Band bottom of a hexagonal array of antidots with space group P3₁12

A particle in the infinite continuum has H = −∇²/(4π²) + V. The cell is spanned by two unit vectors 120° apart and a perpendicular one of length 1. With centres in fractional coordinates, V = 4 in balls of radius 0.11 centred at (0, 0.4, 2/3), (0, 0.6, 1/3), (0.4, 0, 1/3), (0.4, 0.4, 2/3), (0.6, 0, 0) and (0.6, 0.6, 0); and V = 0 elsewhere. Bound its least energy E₀.

Bounds are rounded outwards (lower ones down, upper ones up), and each term in a sum's upper bound is rounded up. Percentage widths come from the printed numbers.

The balls fill f = 6×(4π/3)×0.11³/(√3/2) ≈ 0.0386267 of the cell. So ⟨V⟩ ≈ 0.154507, its variance is σ² ≈ 0.59415, and 0 ≤ E₀ ≤ 0.1546. Wave vectors are listed in the reciprocal basis, so exp(2πi G·r) is periodic for integers G = (h, j, l), and |G|² = (4/3)[h² + hj + j² + 0.75l²]. The ground state is periodic, and every wave but the constant has kinetic energy t = |G|² ≥ 1. Temple's bound is ⟨V⟩ − σ²/(1 − ⟨V⟩) ≥ −0.549, no better than min V. Capping all those t at 1 lowers H to 1 + V minus the projector on the constant. So E is a lower bound if 1 + V − E is positive, with harmonic mean at least 1. At E = 0.031 that mean is 1/(0.0386267/4.969 + 0.9613733/0.969) ≈ 1.00010.

The Fourier coefficients are V(G) = V f F S, where F = 3(sin x − x cos x)/x³ at x = 2π|G| × radius, and S is the mean of exp(−2πi G·r) over the centres. Let w sum |V(G)|² over a set of equivalent G, so that by Parseval the w total σ². Among the first shells, it vanishes for (0, 0, 1) and (0, 0, 2). Off the constant, H ≥ t, so by the Schur complement any E below 1 with Σ w/(t − E) ≤ ⟨V⟩ − E is a lower bound. Try E = 0.0418, with F and w calculated from unrounded values:

G | count | t | x | F | S | w | w/(t − 0.0418) ≤
(1, 0, 0) | 6 | 4/3 | 0.80 | 0.938 | −0.206 | 0.005346 | 0.00414
(1, 0, 1) | 12 | 7/3 | 1.06 | 0.893 | −0.302 + 0.294i | 0.040487 | 0.01767
(1, 1, 0) | 6 | 4 | 1.38 | 0.822 | −0.436 | 0.01840 | 0.00465
(2, −1, 1) | 6 | 5 | 1.55 | 0.781 | 0.146 − 0.252i | 0.007402 | 0.00150
(1, 1, 1) | 6 | 5 | 1.55 | 0.781 | 0.041 + 0.071i | 0.000579 | 0.00012
(2, 0, 0) | 6 | 16/3 | 1.60 | 0.767 | 0.539 | 0.02453 | 0.00464
(1, 0, 2) | 12 | 16/3 | 1.60 | 0.767 | −0.302 + 0.294i | 0.029903 | 0.00566

The remaining 0.4675, or 79% of σ², has t ≥ 19/3 and adds at most 0.07431. The total, 0.11269, is under ⟨V⟩ − E ≥ 0.11270, so E₀ ≥ 0.0418, which beats 0.031.

Now keep all waves below t = Λ, and write [g] for a function's matrix in them. Schur's bound subtracts ([V²] − [V]²)/(Λ − E) from [V]. Capping the kinetic energy at Λ replaces [V] by [1/(Λ + V − E)]⁻¹ − Λ + E, since a positive g is at least [1/g]⁻¹. Either way, E is a lower bound if t plus that matrix has no eigenvalue below E.

waves | Λ | Ritz (upper) | Schur | capped | width/(⟨V⟩ − E₀) | time
1 | 1 | 0.16 | −0.31 | 0.03 | 279% | 4 ms
21 | 4 | 0.135 | 0.016 | 0.075 | 129% | 6 ms
59 | 19/3 | 0.124 | 0.070 | 0.088 | 77% | 14 ms
145 | 12 | 0.114 | 0.097 | 0.100 | 30% | 77 ms
405 | 25 | 0.1084 | 0.1046 | 0.1048 | 7.7% | 1.2 s
1057 | 44 | 0.1079 | 0.1060 | 0.1061 | 3.9% | 16 s

So 0.1061 ≤ E₀ ≤ 0.1079. The table's percentages take ⟨V⟩ − E₀ as 0.046607. From 145 waves on, the width falls about as Λ^−1.6. The Ritz state has kinetic energy 0.033, and 1.9% of its weight in the balls, which fill 3.9%.

Second-order perturbation theory has Σw/t ≈ 0.004010 + 0.017352 + 0.004600 + 0.001480 + 0.000116 + 0.004599 + 0.005607, plus at most 0.07382. Its energy, in [0.0429, 0.1168], isn't placed on either side of E₀ by these bounds.

At other strengths:

V scaled by | ⟨V⟩ | capped, one wave | E₀ from 405 waves
−1 | −0.1545 | −3.0507 | [−0.275, −0.257]
0.25 | 0.0386 | 0.0195 | [0.03459, 0.03495]
1 | 0.1545 | 0.0310 | [0.1048, 0.1084]
4 | 0.6180 | 0.0364 | [0.210, 0.230]